Which of P, Q, G, T1 and T2 are needed: 10 electrons in 7 orbitals of the anion C=[C-]O with its C2–O bond stretched to 2.05 Å

The anion C₂H₃O⁻ (SMILES C=[C-]O, with its heavy atoms numbered from the left), with its C2–O bond stretched from 1.44 to 2.05 Å. Bond lengths in Å: C1–C2 1.34. We keep 10 electrons in 7 localized RHF/def2-SVP orbitals, and freeze the other 14. Filled in the mean field: 1 = sp(O), 2 = sp(C2), 3 = π(C1–C2), 4 = p(O), 5 = σ(C2–O). Empty: 6 = σ*(C2–O), 7 = π*(C1–C2).

H = Σ h_pq E_pq + ½ Σ (pq|rs)(E_pq E_rs − δ_qr E_ps), where E_pq = a_p†a_q + b_p†b_q, and a and b annihilate up and down electrons. Our bounds are for this finite model, defined by these rounded integrals, with h_pq = h_qp, (pq|rs) = (qp|rs) = (rs|pq) and all others zero. Repulsion integrals under 6 were replaced by their mean field. All energies are in millihartree.
h11 = −4670, h22 = −3101, h33 = −2589, h44 = −4280, h55 = −4400, h66 = −3371, h77 = −2609, h12 = −21, h15 = −324, h16 = 82, h25 = −107, h26 = −239, h34 = −36, h37 = 403, h47 = −122, h56 = 453
(11|11) = 869, (11|22) = 233, (11|33) = 187, (11|44) = 702, (11|55) = 588, (11|66) = 353, (11|77) = 212, (22|22) = 631, (22|33) = 357, (22|44) = 237, (22|55) = 308, (22|66) = 505, (22|77) = 462, (33|33) = 452, (33|44) = 201, (33|55) = 252, (33|66) = 370, (33|77) = 449, (44|44) = 744, (44|55) = 613, (44|66) = 361, (44|77) = 225, (55|55) = 692, (55|66) = 450, (55|77) = 288, (66|66) = 577, (66|77) = 452, (77|77) = 508
(14|14) = 104, (15|15) = 54, (16|16) = 21, (23|23) = 22, (25|25) = 11, (26|26) = 65, (27|27) = 60, (36|36) = 10, (37|37) = 125, (45|45) = 47, (46|46) = 10, (56|56) = 117, (67|67) = 21
(11|15) = −6, (11|16) = 14, (11|25) = 6, (11|26) = 38, (11|37) = −31, (11|47) = 42, (11|56) = −164, (22|12) = −7, (22|15) = 19, (22|16) = −18, (22|34) = 7, (22|37) = −123, (22|47) = −13, (22|56) = 92, (33|15) = 8, (33|16) = −13, (33|26) = −7, (33|37) = 27, (33|47) = −15, (33|56) = 60, (44|15) = 24, (44|26) = 40, (44|37) = −31, (44|47) = 44, (44|56) = −160, (55|15) = 57, (55|16) = −28, (55|25) = 15, (55|26) = 52, (55|37) = −48, (55|47) = 26, (55|56) = −136, (66|15) = 26, (66|16) = −25, (66|25) = 16, (66|26) = 29, (66|37) = −101, (66|56) = 54, (77|15) = 12, (77|16) = −17, (77|25) = 7, (77|37) = −37, (77|47) = −16, (77|56) = 80
(14|17) = 10, (14|45) = 34, (14|46) = −10, (15|16) = −32, (15|26) = 6, (15|56) = −12, (23|27) = −35, (25|26) = 24, (25|56) = 7, (26|37) = −8, (27|45) = −6, (27|67) = 10, (34|37) = −8, (35|67) = −6, (36|67) = −13, (37|56) = −25, (45|46) = −19, (45|67) = −6, (47|56) = −19, (57|67) = 8

We want the energy E of the lowest singlet to within 0.4. In which order should the standard conditions be added, and which make others redundant? The variational 2-RDM (two-electron reduced density matrix) lower bound, or bootstrap, is a semidefinite program. Its unknowns are the one- and two-body moments (expectation values), and it minimizes ⟨H⟩ under conditions that the true state meets. The moments that it finds, the minimizer, need not be those of any state. They can be taken real, and averaged over spin rotations and the changes of orbitals' signs that leave H unchanged. They obey the sum rules ⟨N⟩ = 10, ⟨E_pq N⟩ = 10⟨E_pq⟩ and ⟨S²⟩ = 0, with ⟨b_p†a_q S₊⟩ = 0 since S₊ = Σ a_p†b_p annihilates a singlet. The usual conditions are ⟨O†O⟩ ≥ 0 for every O that removes two electrons (the P condition), adds two (Q) or moves one (G), and each splits into a singlet and a triplet block by the spin of O. We start with P alone. We leave aside doublet T2, which is by far the largest block. At each step we try several further conditions, and keep the cheapest that meets the target, or else the cheapest that gains at least half as much as the best.

For orbital 1, say, α1 = a1†a1, β1 = b1†b1, α1′ = 1 − α1, n1 = E11, m1 = 2 − n1, S1 is its spin, and z1, s1 and d1 project on zero, single and double occupation. A configuration lists the number of electrons in each orbital. The upper bound comes from a trial state, here the lowest singlet eigenvector, at −20502.557. Its main configurations, with their weights rounded down, are 2222200 94.3%, 2202202 2.6%, 2222020 1.0%, 2022220 0.61%, 2022202 0.37%, 2222110 0.26%. Numbers are computed in floating point unless they are called proved. Proved bounds are rounded outwards. Unproved energies and gains can be off by 1 in their last digit, as we round them so that they add up. Working uses the printed numbers, an expectation value given without working uses the unrounded moments, and a 0 may be a small number rounded.

Step 1. P alone gives −28721.316, which leaves a gap of 8218.759. We show a few of the moments, rounded, in units of 10⁻³. We mostly pick ones that differ a lot from the trial state's, or that a test below depends on.
moment | meaning | trial state | minimizer
m1 | holes in sp(O) | 1 | −2568
z1 | sp(O) empty | 0 | −3568
m1m2 | holes in sp(O) times holes in sp(C2) | 0 | 22909
S1·S2 | spin correlation of sp(O) and sp(C2) | 0 | −3060
S1·S6 | spin correlation of sp(O) and σ*(C2–O) | 0 | −297
E51 | an electron from sp(O) to σ(C2–O) | 6 | 1358
E65 | an electron from σ(C2–O) to σ*(C2–O) | 61 | 80
Against the trial state, the minimizer changes the terms of H that move no electrons by −7058.85. Among the others, it saves most on moving an electron from σ(C2–O) to σ*(C2–O) (−539.24), then an electron from sp(O) to σ(C2–O) (−387.69), then an electron from sp(C2) to σ*(C2–O) (−312.17).

To find the numbered tests, we scan thousands of simple inequalities at the minimizer, and pick a few that it breaks, favouring short ones with a large estimated gain.

(1) Let T = S1 + S2 + S3 + S6 + S7, the spin of orbitals 1, 2, 3, 6 and 7, and X = s1 + s2 + s3 + s6 + s7 − 4. If all are singly occupied, X = 1 and a spin is left over, so T² ≥ ¾. Otherwise X ≤ 0. So T² ≥ ¾X.
⟨T² − ¾X⟩ = ⟨3 + 2 S1·S2 + 2 S1·S3 + 2 S1·S6 + 2 S1·S7 + 2 S2·S3 + 2 S2·S6 + 2 S2·S7 + 2 S3·S6 + 2 S3·S7 + 2 S6·S7⟩ = 3000 + 2(−3060) + 2(0) + 2(−297) + 2(0) + 2(0) + 2(−40) + 2(0) + 2(0) + 2(0) + 2(0) = −3794, which is impossible. The trial state gives 2995.

(2) This tests a diagonal element of G on sp(O), with u = α1′.
⟨u†u⟩ = ⟨α1′⟩ = ⟨½ m1⟩ = ½(−2568) = −1284, which is impossible. The trial state gives 0.6.

Erdahl's T1 condition is ⟨O†O + OO†⟩ ≥ 0 for any sum O of products of three annihilators. The three-body terms cancel. T2 is like T1, but for products of a creator followed by two annihilators. Doublet or quartet limits O to that spin.
A condition's cost is its number of Lagrange multipliers: one for an equation or inequality, and r(r + 1)/2 for each spin block with r rows, which makes 3724 for P, Q and G. Its least eigenvalue is that of its matrix at the current minimizer, in the moments' units, with a row for each distinct product of operators. Its gain is the rise in the bound when we add it and solve again.
condition | cost | least eigenvalue | gain
singlet Q | 406 | −3998 | 5101.132
triplet Q | 231 | −1500 | 4966.483
singlet G | 1225 | −19989 | 8170.666
triplet G | 1225 | −9994 | 6124.394
doublet T1 | 6328 | −3999 | 6053.089
quartet T1 | 630 | −1500 | 3990.508
quartet T2 | 10878 | −9995 | 7649.851
We keep triplet Q, and the gap falls to 3252.276.

Step 2.
moment | meaning | trial state | minimizer
z2 | sp(C2) empty | 10 | −985
m2n7 | holes in sp(C2) times electrons in π*(C1–C2) | 17 | 32
S1·S3 | spin correlation of sp(O) and π(C1–C2) | 0 | −1407
S2·S4 | spin correlation of sp(C2) and p(O) | 0 | −2912
E65 | an electron from σ(C2–O) to σ*(C2–O) | 61 | 184

(3) This tests a diagonal element of T1 on sp(C2) and π*(C1–C2), with u = a2b2a7, writing (u,v) for ⟨u†v + vu†⟩.
(u,u) = ⟨α2β2α7 + α2′β2′α7′⟩ = ⟨½ n7 + z2 − ½ m2n7⟩ = ½(84) + (−985) − ½(32) = −959, which is impossible. The trial state gives 35.

(4) This tests a diagonal element of Q on sp(C2), with u = a2†b2†.
⟨u†u⟩ = ⟨α2′β2′⟩ = ⟨z2⟩ = −985, which is impossible. The trial state gives 10.3.

condition | cost | least eigenvalue | gain
singlet Q | 406 | −999 | 3215.278
singlet G | 1225 | −3171 | 3216.198
triplet G | 1225 | −2194 | 2388.209
doublet T1 | 6328 | −981 | 2452.974
quartet T1 | 630 | 0 | 0.000
quartet T2 | 10878 | −2245 | 2950.326
The last addition has cut the gain of quartet T1 from 3990.508 to 0.000. We keep singlet Q, and the gap falls to 36.998.

Step 3.
moment | meaning | trial state | minimizer
z3 | π(C1–C2) empty | 27 | 47
m3n6 | holes in π(C1–C2) times electrons in σ*(C2–O) | 4 | 132
m5n7 | holes in σ(C2–O) times electrons in π*(C1–C2) | 5 | 118
E65² | a pair from σ(C2–O) to σ*(C2–O) | −207 | −373
E73E65 | electrons from π(C1–C2) to π*(C1–C2) and from σ(C2–O) to σ*(C2–O) | 81 | 560
With K = n6 + n7 electrons excited, ⟨K(K − 1)⟩/⟨K⟩ would be 1 for double excitations alone. It is 1.02 in the trial state and 2.40 in the minimizer, whose excitations come in larger bunches.

(5) This tests the amplitude for moving two electrons from π(C1–C2) and σ(C2–O) to σ*(C2–O) and π*(C1–C2) with the T2 operators u = b3†a3a5 and v = b3†a6a7.
(u,u) = ⟨α3β3′α5 + α3′β3α5′⟩ = ⟨½ m3 − z3 + ⅔ S3·S5⟩ = ½(71) − 47 + ⅔(13) ≈ −2.8, which is already impossible
(v,v) = ⟨β3′α6α7 + β3α6′α7′⟩ = ⟨1 − ½ m3 − ½ n6 − ½ n7 + ¼ m3n6 + ¼ m3n7 + ¼ n6n7 + ⅓ S3·S6 + ⅓ S3·S7 + ⅓ S6·S7⟩ = 1000 − ½(71) − ½(101) − ½(87) + ¼(132) + ¼(140) + ¼(117) + ⅓(2) + ⅓(0) + ⅓(14) ≈ 973
(u,v) = ⟨a6†a7†a5a3⟩ = ⟨⅙ E63E75 − ⅙ E73E65⟩ = ⅙(−374) − ⅙(560) ≈ −156
For O = 9u + v, (O,O) = 81(−2.8) + 973 + 18(−156) ≈ −2062, which is impossible. The trial state gives 701.

(6) This tests the amplitude for moving two electrons from π(C1–C2) and σ(C2–O) to σ*(C2–O) and π*(C1–C2) with the T1 operators u = a3a6b7, v = b3a6a7 and w = a3b3a5.
(u,u) = ⟨α3α6β7 + α3′α6′β7′⟩ = ⟨½ m3 − ¼ m3n6 − ¼ m3n7 + ¼ n6n7 + ⅓ S3·S6 − ⅓ S3·S7 − ⅓ S6·S7⟩ = −7, which is already impossible
(v,v) = ⟨β3α6α7 + β3′α6′α7′⟩ = ⟨½ m3 − ¼ m3n6 − ¼ m3n7 + ¼ n6n7 − ⅓ S3·S6 − ⅓ S3·S7 + ⅓ S6·S7⟩ = 1
(w,w) = ⟨α3β3α5 + α3′β3′α5′⟩ = ⟨1 − m3 − ½ m5 + z3 + ½ m3m5⟩ = 983
(u,v) = ⟨−a3†b7†b3a7⟩ = ⟨⅔ S3·S7⟩ = 0
(u,w) = ⟨−a6†b7†b3a5⟩ = ⟨−⅙ E63E75 − ⅓ E73E65⟩ = −125
(v,w) = ⟨−a6†a7†a5a3⟩ = ⟨−⅙ E63E75 + ⅙ E73E65⟩ = 156
For O = 5u − 5v + w, (O,O) = 25(−7) + 25(1) + 983 − 50(0) + 10(−125) − 10(156) = −1977, which is impossible. The trial state gives 693.

condition | cost | least eigenvalue | gain
singlet G | 1225 | −198 | 32.207
triplet G | 1225 | −27 | 7.651
doublet T1 | 6328 | −84 | 30.965
quartet T1 | 630 | 0.01 | 0.000
quartet T2 | 10878 | −90 | 34.362
We keep singlet G, and the gap falls to 4.791.

Step 4. The unit is now 10⁻⁴.
moment | meaning | trial state | minimizer
d7 | π*(C1–C2) doubly occupied | 314 | 360
m3n6 | holes in π(C1–C2) times electrons in σ*(C2–O) | 43 | 367
S3·S6 | spin correlation of π(C1–C2) and σ*(C2–O) | 2 | 76
S3·S7 | spin correlation of π(C1–C2) and π*(C1–C2) | −18 | −68
E62² | a pair from sp(C2) to σ*(C2–O) | −1575 | −2178
Against the trial state, the minimizer changes the terms of H that move no electrons by +10.00. Among the others, it saves most on moving a pair from sp(C2) to σ*(C2–O) (−3.92), then a pair from sp(C2) to π*(C1–C2) (−2.63), then an electron from σ(C2–O) to σ*(C2–O) (−2.10).
⟨K(K − 1)⟩/⟨K⟩ is 1.68, against 1.02 in the trial state.

(7) This tests the spins and occupations of π(C1–C2), p(O) and π*(C1–C2) with the T2 operators u = b3†a3a4 and v = b7†a4a7.
(u,u) = ⟨α3β3′α4 + α3′β3α4′⟩ = ⟨½ m3 − z3 + ⅔ S3·S4⟩ = ½(571) − 307 + ⅔(−5) ≈ −24.8, which is already impossible
(v,v) = ⟨α4α7β7′ + α4′α7′β7⟩ = ⟨½ n7 − d7 + ⅔ S4·S7⟩ = ½(677) − 360 + ⅔(−5) ≈ −24.8, which is already impossible
(u,v) = ⟨a3†b7†b3a7⟩ = ⟨−⅔ S3·S7⟩ = −⅔(−68) ≈ 45
For O = u − v, (O,O) = −24.8 + (−24.8) − 2(45) ≈ −140, which is impossible. The trial state gives 0.5.

(8) The spin of π(C1–C2) can couple to π*(C1–C2) only while that holds one electron, and S3·S7 is −¾ in a singlet and ¼ in a triplet. So S3·S7 ≥ −¾ s7.
⟨¾ s7 + S3·S7⟩ = ¾(−44) + (−68) = −101, which is impossible. The trial state gives 10.2.

condition | cost | least eigenvalue | gain
triplet G | 1225 | −140 | 2.983
doublet T1 | 6328 | −130 | 3.590
quartet T1 | 630 | 0.76 | 0.000
quartet T2 | 10878 | −162 | 4.344
We keep triplet G, and the gap falls to 1.808.

Step 5.
moment | meaning | trial state | minimizer
m2m3 | holes in sp(C2) times holes in π(C1–C2) | 11 | 113
m2n6 | holes in sp(C2) times electrons in σ*(C2–O) | 275 | 447
m3n7 | holes in π(C1–C2) times electrons in π*(C1–C2) | 1121 | 1197
n6n7 | electrons in σ*(C2–O) times electrons in π*(C1–C2) | 58 | 269
E72² | a pair from sp(C2) to π*(C1–C2) | −1220 | −1410
⟨K(K − 1)⟩/⟨K⟩ is 1.34, against 1.02 in the trial state.

(9) This tests the amplitude for moving a pair from sp(C2) to π(C1–C2) with the T2 operators u = b3†b2a6 and v = a2†a3a6.
(u,u) = ⟨β2β3′α6 + β2′β3α6′⟩ = ⟨½ m2 − ¼ m2m3 − ¼ m2n6 + ¼ m3n6 − ⅓ S2·S3 − ⅓ S2·S6 + ⅓ S3·S6⟩ = ½(251) − ¼(113) − ¼(447) + ¼(127) − ⅓(1) − ⅓(4) + ⅓(−4) = 14.25
(v,v) = ⟨α2′α3α6 + α2α3′α6′⟩ = ⟨½ m3 − ¼ m2m3 + ¼ m2n6 − ¼ m3n6 − ⅓ S2·S3 − ⅓ S2·S6 + ⅓ S3·S6⟩ = ½(609) − ¼(113) + ¼(447) − ¼(127) − ⅓(1) − ⅓(4) + ⅓(−4) ≈ 353
(u,v) = ⟨a3†b3†b2a2⟩ = ⟨½ E32²⟩ = ½(263) = 131.5
For O = 3u − v, (O,O) = 9(14.25) + 353 − 6(131.5) ≈ −308, which is impossible. The trial state gives 130.

(10) This tests the amplitude for moving a pair from sp(C2) to π*(C1–C2) with the T1 operators u = a3a7b7 and v = a2b2a3.
(u,u) = ⟨α3α7β7 + α3′α7′β7′⟩ = ⟨½ m3 + d7 − ½ m3n7⟩ = ½(609) + 331 − ½(1197) = 37
(v,v) = ⟨α2β2α3 + α2′β2′α3′⟩ = ⟨1 − m2 − ½ m3 + z2 + ½ m2m3⟩ = 10000 − 251 − ½(609) + 121 + ½(113) = 9622
(u,v) = ⟨a7†b7†b2a2⟩ = ⟨½ E72²⟩ = ½(−1410) = −705
For O = 15u + v, (O,O) = 225(37) + 9622 + 30(−705) = −3203, which is impossible. The trial state gives 309.

condition | cost | least eigenvalue | gain
doublet T1 | 6328 | −58 | 1.007
quartet T1 | 630 | 0.41 | 0.000
quartet T2 | 10878 | −51 | 1.361
We keep doublet T1, and the gap falls to 0.801.

We stop here, at our limit of five steps.

The bound falls short of the target.

T2′ extends T2 by letting each of its two squares add its own single annihilators, on any of the same orbitals, to O.
We are left with singlet P, triplet P, triplet Q, singlet Q, singlet G, triplet G and doublet T1, which cost 10052 and leave 0.801. For comparison, P, Q and G leave 1.808, and all nine blocks leave 0.374. Adding all of T2′ to those, at a cost of 74781, would leave 0.022.

For the conditions that we kept, the Lagrange multipliers write H as a constant plus terms with nonnegative expectation values (a sum-of-squares certificate, too long to print). Rounding them and the trial state, checking in exact arithmetic and rounding the result outwards proves −20503.358 ≤ E ≤ −20502.557.
Evaluating the certificate in the trial state shows where the remaining gap is, rounded so as to add up: 0.057 in triplet Q, 0.108 in singlet Q, 0.304 in singlet G, 0.084 in triplet G and 0.248 in doublet T1. The other conditions have under 0.001 each.